Closed-walk bounds for the Kitaev model on a modulated square-octagon lattice, K = (2, 1, 3, 3)

Spins 1/2, with their three Pauli matrices Γ, sit on an infinite square-octagon lattice with a periodic pattern of couplings. Its 2D cell has four sites (A1, A2, B, C), and C(−1,0) is C shifted by (−1,0) cells. Each cell's six bonds form four symmetry classes:
class 1, K₁ = 2: A1–B, A2–B (making three-site paths)
class 2, K₂ = 1: B–C(−1,0) (making dimers)
class 3, K₃ = 3: A1–C, A2–C (making three-site paths)
class 4, K₄ = 3: A1–A2(0,1) (making dimers)
A site uses a different Γ for each of its bonds in H = Σ K ΓᵢΓⱼ. Bound the ground-state energy per site, e, without assuming a flux sector.

Bounds are rounded outwards (lower ones down, upper ones up), and any percentage after “over” down. Gaps come from the printed bounds.

Kitaev's mapping turns H into free Majorana fermions with conserved bond signs uᵢⱼ = −uⱼᵢ = ±1. For the best signs, e = −⟨|ε|⟩/2, averaged over the eigenvalues ε of Mᵢⱼ = iKuᵢⱼ. Row sums show |ε| ≤ 8. The moments μₙ = ⟨εⁿ⟩ count closed walks, and odd loops cancel against their reverses. Let w₁, w₂ be the mean product of iu around these loops, from −1 (π flux) to 1:
w₁: A1–B–A2–C, one square a cell
w₂: A1–C–B(1,0)–A1(1,0)–A2(1,1)–B(1,1)–C(0,1)–A2(0,1), one octagon a cell
With ΣK² = 22 at A1, 9 at B and 19 at C,
  μ₂ = 18
  μ₄ = 567 + 72w₁
  μ₆ = 40743/2 + 4968w₁
  μ₈ = 778977 + 277344w₁ + 1296w₂

Cauchy–Schwarz gives e ≥ −√μ₂/2 ≥ −2.1214. An even polynomial that touches t = |ε| from above at 5/2 and 11/2 uses more:
  940775 + 242124t² − 5552t⁴ + 64t⁶ − 901120t = (2t − 5)²(2t − 11)²(311 + 64t + 4t²) ≥ 0.
Averaging gives 901120⟨|ε|⟩ ≤ 3454799 − 81792w₁, which is at most 3536591, at w₁ = −1. So e ≥ −3536591/1802240 > −1.9624.

For a trial sector, take u = 1 along each bond as listed, but −1 on A1–C, repeated in every cell. Then w₁ = −1 and w₂ = −1, and this sector has μ₄ = 495 and μ₆ = 30807/2. Hölder's inequality gives e ≤ −√(μ₂³/μ₄)/2 ≤ −1.7162, and polynomials under |ε| of degree 8, 12, 16 and 60 give −1.8806, −1.9300, −1.9401 and −1.9473. An uncertified band sum is −1.9473.

Any even polynomial above |ε| on [0, 8] bounds e from below once every loop is given its worst flux. A linear program picks one of each degree, and Sturm's theorem checks it. The last two columns describe the uncertified optimum, and like the gap they use the loop relations.
degree | loop types | e ≥ | with loop relations | relative gap to −1.9473 | touches at t | w₁, w₂
2 | 0 | −2.1214 | −2.1214 | 8.9% | 4.2 | –
4 | 1 | −2.0475 | −2.0475 | 5.1% | 3.8, 8.0 | −1
6 | 1 | −1.9613 | −1.9613 | 0.72% | 2.4, 5.7 | −1
8 | 2 | −1.9571 | −1.9571 | 0.50% | 2.3, 5.6, 8.0 | −1, −1
10 | 6 | −1.9506 | −1.9506 | 0.17% | 2.1, 4.6, 5.9 | −1, −1
12 | 10 | −1.9500 | −1.9500 | 0.14% | 2.1, 4.5, 5.8, 8.0 | −1, −1
14 | 20 | −1.9489 | −1.9480 | 0.036% | 1.9, 3.1, 5.2, 6.0 | −1, −1
16 | 52 | −1.9489 | −1.9479 | 0.031% | 1.9, 3.0, 5.1, 6.0, 8.0 | −1, −1
18 | 123 | −1.9489 | −1.9475 | 0.010% | 1.8, 2.8, 4.8, 5.5, 6.0 | −1, −1
The 9150 loop relations at degree 18 are among the linear inequalities that follow when two loops' signs fix that of a third.

The best lower bound is the table's entry for degree 18 with loop relations, from a separate polynomial that isn't printed. So −1.9475 ≤ e ≤ −1.9473. At degree 18 with the loop relations, w₁ ≥ −0.99 would force e ≥ −1.9467, so over 99% of those squares have π flux; and w₂ ≥ −0.89 would force e ≥ −1.9472, so over 94% of those octagons have π flux.